Ground state of 9 logarithmic charges on the interval (0, 1) beside 2 fixed charges

9 classical unit charges move on the interval (0, 1), with the pair energy −ln|x − x′|. Each also has the energy U(x) = −2 ln|x| − 2 ln|x − 1|, from a charge 2 fixed at 0 and a charge 2 fixed at 1. Find the lowest energy E₀, and how close small clusters come to it from below.

Bounds are rounded outwards (lower ones down, upper ones up). Gaps come from the printed bounds.

With the order fixed, every term is convex, so the energy lies above its tangent plane and a stationary point is that sector's minimum. Following Stieltjes, let y = Π(x − x_i). The force on x_i from the other mobile charges is y″/(2y′), and must equal U′ = −2/x − 2/(x − 1). So (x² − x)y″ + (8x − 4)y′ vanishes at all 9 zeros of y, and is a multiple of y. The leading power fixes the factor as 144.

The operator acts as x ↦ 8x − 4, x² ↦ 18x² − 10x, x³ ↦ 30x³ − 18x², x⁴ ↦ 44x⁴ − 28x³, x⁵ ↦ 60x⁵ − 40x⁴, x⁶ ↦ 78x⁶ − 54x⁵, x⁷ ↦ 98x⁷ − 70x⁶, x⁸ ↦ 120x⁸ − 88x⁷, x⁹ ↦ 144x⁹ − 108x⁸. Matching powers from the top, each coefficient is the one before times −9/2, −44/23, −35/33, −9/14, −2/5, −14/57, −1/7, −5/68, −1/36, so y is proportional to the shifted Jacobi polynomial 29716x⁹ − 133722x⁸ + 255816x⁷ − 271320x⁶ + 174420x⁵ − 69768x⁴ + 17136x³ − 2448x² + 180x − 5, with zeros at 0.065, 0.148, 0.252, 0.372, 0.5, 0.628, 0.748, 0.852, 0.935.

The energy needs only symmetric functions. The discriminant Π(x_i − x_j)² is 2⁻¹⁶·3¹⁸·5⁷·17⁻⁹·19⁻¹¹·23⁻¹⁵, while |y(0)| = 2⁻²·5·17⁻¹·19⁻¹·23⁻¹ and |y(1)| = 2⁻²·5·17⁻¹·19⁻¹·23⁻¹. So
E₀ = 16 ln 2 − 9 ln 3 − 7.5 ln 5 + 8.5 ln 17 + 9.5 ln 19 + 11.5 ln 23,
which lies between 77.244727 and 77.244728.

Cluster bounds, for comparison. Averaging over all subsets of m charges, E is 72/(m(m − 1)) times the mean energy of a subset in the weaker field tU, with t = (m − 1)/8. The same equation gives a subset's minimum, here for some of the m. The last column is the gap per pair, relative to the unit coupling.
m | t | polynomial | best positions | minimum | factor | lower bound | gap
2 | 1/8 | 8x² − 8x + 1 | 0.146, 0.854 | 1.38629 | 36 | 49.906 | 76%
3 | 1/4 | 20x³ − 30x² + 12x − 1 | 0.113, 0.5, 0.887 | 5.14827 | 12 | 61.779 | 43%
4 | 3/8 | 256x⁴ − 512x³ + 336x² − 80x + 5 | 0.095, 0.345, 0.655, 0.905 | 11.22564 | 6 | 67.353 | 27%
6 | 5/8 | 7168x⁶ − 21504x⁵ + 24960x⁴ − 14080x³ + 3960x² − 504x + 21 | 0.078, 0.218, 0.401, 0.599, 0.782, 0.922 | 30.45586 | 12/5 | 73.094 | 12%
8 | 7/8 | … | 0.068, 0.164, 0.287, 0.427, 0.573, 0.713, 0.836, 0.932 | 59.24125 | 9/7 | 76.167 | 3.0%